A stack of four layers of electrons

Fermions with the Coulomb interaction fill parallel planes, each with density 1/(πr_s²) and a neutralizing background in that plane, with no tunnelling. In Hartree units, we bound the ground-state energy per particle, ε, for d = 8, 20 and 50.

Layer | Height z | Charge | r_s | Flavours | Principal masses
1 | 0 | −1 | 15 | 2 | 5, 45
2 | d | −1 | 40 | 2 | 1, 5
3 | 3d | −1 | 20 | 2 | 0.5, 2.5
4 | 4d | −1 | 20 | 2 | 1, 5

Bounds on ε are rounded outwards (lower ones down, upper ones up). Gaps and the trial's gain come from the printed numbers.

A layer with ν flavours has kinetic energy at least t = 1/(ν m r_s²), and its Fermi sea has the exchange energy −8/(3π√ν r_s), with m the masses' geometric mean and exchange reduced by the ellipse. From above, each layer is independently a sea, a polarized sea or a crystal (a polarized determinant of Gaussians on a triangular lattice). Let x be its share of the particles.

Layer | Share x | t | Exchange | Best state | Kinetic | Potential
1 | 64/145 | 0.000148 | −0.0372 | crystal | 0.00259 | −0.07110
2 | 9/145 | 0.000140 | −0.0144 | crystal | 0.00143 | −0.02627
3 | 36/145 | 0.00112 | −0.0288 | crystal | 0.00601 | −0.04970
4 | 36/145 | 0.000559 | −0.0288 | crystal | 0.00415 | −0.05139
So Σxt = 0.00049 and ε ≤ −0.0543.

From below (Onsager, Lieb–Narnhofer), smear each charge of layer i, and its background, over a ball of radius Rᵢ, and let zᵢⱼ be the layers' distances. By Newton's theorem that can only lower repulsion. The smeared energy is positive, once the self-energies 3x/(5R) are added. A sheet's potential is −2πn|z|, so unsmearing the backgrounds costs xᵢ⟨|zᵢⱼ + h − h′| − zᵢⱼ⟩/r_s,j² for each ordered pair of layers, h and h′ being heights in their balls. Within a layer that's 18xR/(35r_s²). For hollow shells 3/5 and 18/35 become 1/2 and 2/3.

d = 8 | 1 | 2 | 3 | 4
R | 15.3 | 15.8 | 15.9 | 16.3
R/r_s | 1.0 | 0.40 | 0.80 | 0.82
self-energy | 0.01731 | 0.00236 | 0.00937 | 0.00914
own background | 0.01544 | 0.00032 | 0.00508 | 0.00520
The overlap 3–4 (15.9 + 16.3 > 8) costs 0.00318, 1–2 (15.3 + 15.8 > 8) costs 0.00130, 2–3 (15.8 + 15.9 > 16) costs 0.00012 and 1–3 (15.3 + 15.9 > 24) costs 0.00002. The remaining overlap 2–4 costs less than 0.00001. So ε ≥ 0.00049 − 0.03818 − 0.02604 − 0.00463, which certifies −0.0684.

d = 20 | 1 | 2 | 3 | 4
R | 15.9 | 23.9 | 19.3 | 19.3
R/r_s | 1.1 | 0.60 | 0.97 | 0.97
self-energy | 0.01666 | 0.00156 | 0.00772 | 0.00772
own background | 0.01604 | 0.00048 | 0.00616 | 0.00616
The overlap 3–4 (19.3 + 19.3 > 20) costs 0.00052 and 1–2 (15.9 + 23.9 > 20) costs 0.00030. The remaining overlap 2–3 costs less than 0.00001. So ε ≥ 0.00049 − 0.03366 − 0.02884 − 0.00083, which certifies −0.0629.

d = 50 | 1 | 2 | 3 | 4
R | 16.2 | 42.3 | 21.6 | 21.6
R/r_s | 1.1 | 1.1 | 1.1 | 1.1
self-energy | 0.01635 | 0.00088 | 0.00690 | 0.00690
own background | 0.01634 | 0.00084 | 0.00689 | 0.00689
The overlap 1–2 costs less than 0.00001. So ε ≥ 0.00049 − 0.03103 − 0.03096 − 0.00001, which certifies −0.0616.

ε ≥ | d = 8 | d = 20 | d = 50
equal shells | −0.0714 (R = 12.6) | −0.0659 (R = 14.4) | −0.0653 (R = 15.2)
unequal shells | −0.0714 | −0.0654 | −0.0640
unequal balls | −0.0684 | −0.0629 | −0.0616
best gap/0.0548, the trial's gain over Σxt | 26% | 16% | 13%